Temple and Schur bounds for Cu₂Ni₂ as a triangle with a dangling site

Sites 1, 2 are Cu²⁺ (s = 1/2); sites 3, 4 are Ni²⁺ (s = 1). H = Σ J Sᵢ·Sⱼ over 4 bonds (model values, cm⁻¹):
J = 44 on 2–3
J = 36 on 1–3
J = −10 on 1–2
J = −7 on 3–4
Bound E(S), the lowest energy of total spin S, and find the ground state's spin.

Bounds are rounded outwards (lower ones down, upper ones up), and the squared elements w and the terms of Schur's sum are rounded up. Errors and differences come from the printed numbers.

With S(…) summing spins, H is H₀ = −10 S₁·S₂ + 36 S(1,2)·S₃ − 7 S(1,2,3)·S₄ plus V = 7 S₁·S₄ + 8 S₂·S₃ + 7 S₂·S₄. If S(1,2) and S(1,2,3) have spins a and b, H₀ has Kambe's levels ε = −23 a(a+1) + 21.5 b(b+1) − 3.5 S(S+1) − 21.5. Piece by piece,
  7 S₂·S(3,4) ≥ −7×(1/2)×(2 + 1) = −10.5
  7 S₁·S₄ ≥ −7×(1/2)×(1 + 1) = −7
  S₂·S₃ ≥ −(1/2)×(1 + 1) = −1
Pairs in several pieces get their full J: 7 + 1 = 8 on 2–3. So V ≥ −10.5 − 7 − 1 = −18.5.

By Weyl, a sector's nth level is at least its nth ε − 18.5; ρ is this bound for n = 2. Its first Kambe state has ⟨H⟩ = η ≥ E, where each bond of V adds J × projection factors × the dot product of the groups it joins. V's squared elements w to other states follow from 6j symbols, and only nonzero ones are listed. Temple gives E ≥ η − Σw/(ρ − η) if η < ρ. The Schur complement gives E ≥ L if L < ρ and Σ w/(ε − 18.5 − L) ≤ η − L.

S = 1, 4 multiplets: (a, b) = (1, 0) at ε = −74.5, (1, 1) at −31.5, (0, 1) at 14.5, (1, 2) at 54.5.
  η = −74.5 + 0 + 8×(1/2)×(−2) + 0 = −82.5, and ρ = −50.
  To (1, 1) at −31.5: w = (7 + 7)²×1/3 < 65.334
  Temple: E ≥ −82.5 − 65.334/32.5 ≥ −84.52.
  Schur: L = −84.4 works, as 65.334/34.4 ≤ 1.8993 ≤ 1.9.

S = 2, 3 multiplets: (a, b) = (1, 1) at ε = −45.5, (0, 1) at 0.5, (1, 2) at 40.5.
  η = −45.5 + 7×(1/4) + 8×(1/2)×(−1) + 7×(1/4) = −46, and ρ = −18.
  To (0, 1) at 0.5: w = (7 − 2×8 − 7)²×1/8 = 32
  To (1, 2) at 40.5: w = (7 + 7)²×3/16 = 36.75
  Temple: E ≥ −46 − 68.75/28 ≥ −48.46.
  Schur: L = −47.61 works, as 32/29.61 + 36.75/69.61 ≤ 1.081 + 0.528 = 1.609 ≤ 1.61.

Diagonalization certifies −83.96854 ≤ E(1) ≤ −83.96853. Errors from that upper end, relative to η − E ≈ −82.5 + 83.96853 = 1.46853, with Schur and Ritz keeping the lowest Kambe states exactly:
  Weyl: ≥ −93 (615%)
  Temple: ≥ −84.52 (38%)
  1 state: ≥ −84.4 (29%), ≤ −82.5 (100%)
  2 states: ≥ −83.9715 (0.20%), ≤ −83.953 (1.1%)
  3 states: ≥ −83.96903 (0.034%), ≤ −83.9636 (0.34%)
Second-order perturbation theory, −82.5 − 65.334/43 ≈ −84.019, is too low by 3.4% of η − E.

For other spins Weyl gives E(0) ≥ −43 from (1, 1), E(3) ≥ 1 from (1, 2). So S = 1 is lowest, by between −47.61 + 83.96853 = 36.35853 and −46 + 83.96854 = 37.96854 cm⁻¹.